Temple and Lehmann bounds for a Coulomb potential with core polarization in the s wave

In the continuum in three dimensions, H = −½∇² + V(r) in atomic units, with V(r) = −1/r − 0.5/(r² + 1)². Bound the lowest level E with ℓ = 0, using N-term polynomials in r times r e^(−1.25r) or in r² times r e^(−0.4r²) as reduced radial functions. Errors are relative to the binding energy.

Bounds are rounded outwards (lower ones down, upper ones up), and Temple's parameter ρ is rounded down. Errors and the gap come from the printed numbers.

Temple's bound, E ≥ ⟨H⟩ − σ²/(ρ − ⟨H⟩) with σ² = ⟨H²⟩ − ⟨H⟩², follows from (H − E)(H − ρ) ≥ 0. It needs a ρ above ⟨H⟩ and no higher than the rest of this sector's spectrum. Interval arithmetic shows V ≥ −1.165/r. That Coulomb potential, a constant plus ½[−b/r] with b = 2.33, adds ½[−b²/(2n + 2)²] to that constant for n nodes. It therefore has its second level at ½[−(2.33/4)²] ≈ −0.1697, so take ρ = −0.17. For reference, node counting gives −0.622076840 < E < −0.622076839. The tables give the N-term Ritz upper bound, that state's variance and Temple bound, and Lehmann's lower bound. Brackets give errors from the middle of the node count's interval.

For u = r e^(−1.25r), Hu/u = 0.25/r − 0.78125 − 0.5/(1 + r²)². ⟨1/r⟩ = 5/4 = 1.25 and ⟨1/(1 + r²)²⟩ ≈ 0.2958407, so ⟨H⟩ ≈ −0.616670. The square is 0.0625/r² − 0.390625/r + 0.6103515625 − 0.25/(r(1 + r²)²) + 0.78125/(1 + r²)² + 0.25/(1 + r²)⁴, so ⟨H²⟩ ≈ 0.1953125 − 0.4882813 + 0.6103516 − 0.1525816 + 0.2311255 + 0.0379987 ≈ 0.433925 and σ² ≈ 0.05364. Temple subtracts 0.05364/0.4467 ≈ 0.1201.
With u normalized and ru added, the matrices of 1, H and H² are S ≈ [[1, 1.2], [1.2, 1.92]], H ≈ [[−0.61667, −0.791348], [−0.791348, −0.79621]] and G ≈ [[0.433925, 0.257475], [0.257475, 1.69444]]. From the unrounded entries, Ritz's equation is λ² + 0.1687109λ − 0.2817354 ≈ 0. Lehmann's bound, the best Temple bound in the span, is the root below ρ of det(G − ρH − λ(H − ρS)), here λ² − 5.229010λ − 3.685154 ≈ 0.
N | Ritz | its σ² | its Temple bound | Lehmann
1 | −0.6166 (0.88%) | 0.0536 | −0.737 (18%) | −0.737 (18%)
2 | −0.62180 (0.045%) | 0.00975 | −0.644 (3.5%) | −0.6291 (1.1%)
3 | −0.62183 (0.040%) | 0.00732 | −0.639 (2.7%) | −0.6252 (0.50%)
4 | −0.621990 (0.014%) | 0.00241 | −0.6274 (0.86%) | −0.62274 (0.11%)
6 | −0.6220714 (0.00087%) | 0.0000531 | −0.62219 (0.018%) | −0.622158 (0.013%)
8 | −0.62207627 (0.000092%) | 0.000116 | −0.62234 (0.042%) | −0.622146 (0.011%)
At N = 8 (1.7 s), the Ritz state's innermost 1% of probability carries 91% of σ², and its outermost 1% carries under 1%. The node count's ρ = −0.137 would take Lehmann's bound to −0.622139 (0.010%).

For u = r e^(−0.4r²), Hu/u = −1/r + 1.2 − 0.32r² − 0.5/(1 + r²)². ⟨1/r⟩ = 0.8√5/√π ≈ 1.009253, ⟨r²⟩ = 15/8 = 1.875 and ⟨1/(1 + r²)²⟩ ≈ 0.2310609, so ⟨H⟩ ≈ −0.524783. The square is 1/r² − 2.4/r + 1.44 + 0.64r − 0.768r² + 0.1024r⁴ + 1/(r(1 + r²)²) − 1.2/(1 + r²)² + 0.32r²/(1 + r²)² + 0.25/(1 + r²)⁴, so ⟨H²⟩ ≈ 1.6000 − 2.4222 + 1.4400 + 0.8074 − 1.4400 + 0.6000 + 0.3609 − 0.2773 + 0.0661 + 0.0236 ≈ 0.7585 and σ² ≈ 0.4831. Temple subtracts 0.4831/0.3548 ≈ 1.362.
Adding r²u gives S ≈ [[1, 1.875], [1.875, 5.85938]], H ≈ [[−0.524783, −0.989859], [−0.989859, −0.753676]] and G ≈ [[0.758535, 0.880976], [0.880976, 3.06239]]. From the unrounded entries, Ritz's equation is λ² + 0.0497533λ − 0.249303 ≈ 0. Lehmann's is λ² + 0.145090λ − 2.71448 ≈ 0.
N | Ritz | its σ² | its Temple bound | Lehmann
1 | −0.524 (16%) | 0.483 | −1.89 (204%) | −1.89 (204%)
2 | −0.524 (16%) | 0.480 | −1.88 (202%) | −1.73 (178%)
3 | −0.584 (6.1%) | 0.4264 | −1.614 (159%) | −1.289 (107%)
4 | −0.5861 (5.8%) | 0.4385 | −1.64 (164%) | −1.258 (102%)
6 | −0.6018 (3.3%) | 0.417 | −1.568 (152%) | −1.106 (78%)
8 | −0.608 (2.3%) | 0.398 | −1.517 (144%) | −1.024 (65%)
At N = 8 (1.4 s), the Ritz state's innermost 1% of probability carries 81% of σ², and its outermost 1% carries 1%.

With ρ = −0.17, the tables give at best −0.622146 ≤ E ≤ −0.62207627, a gap of 0.011%.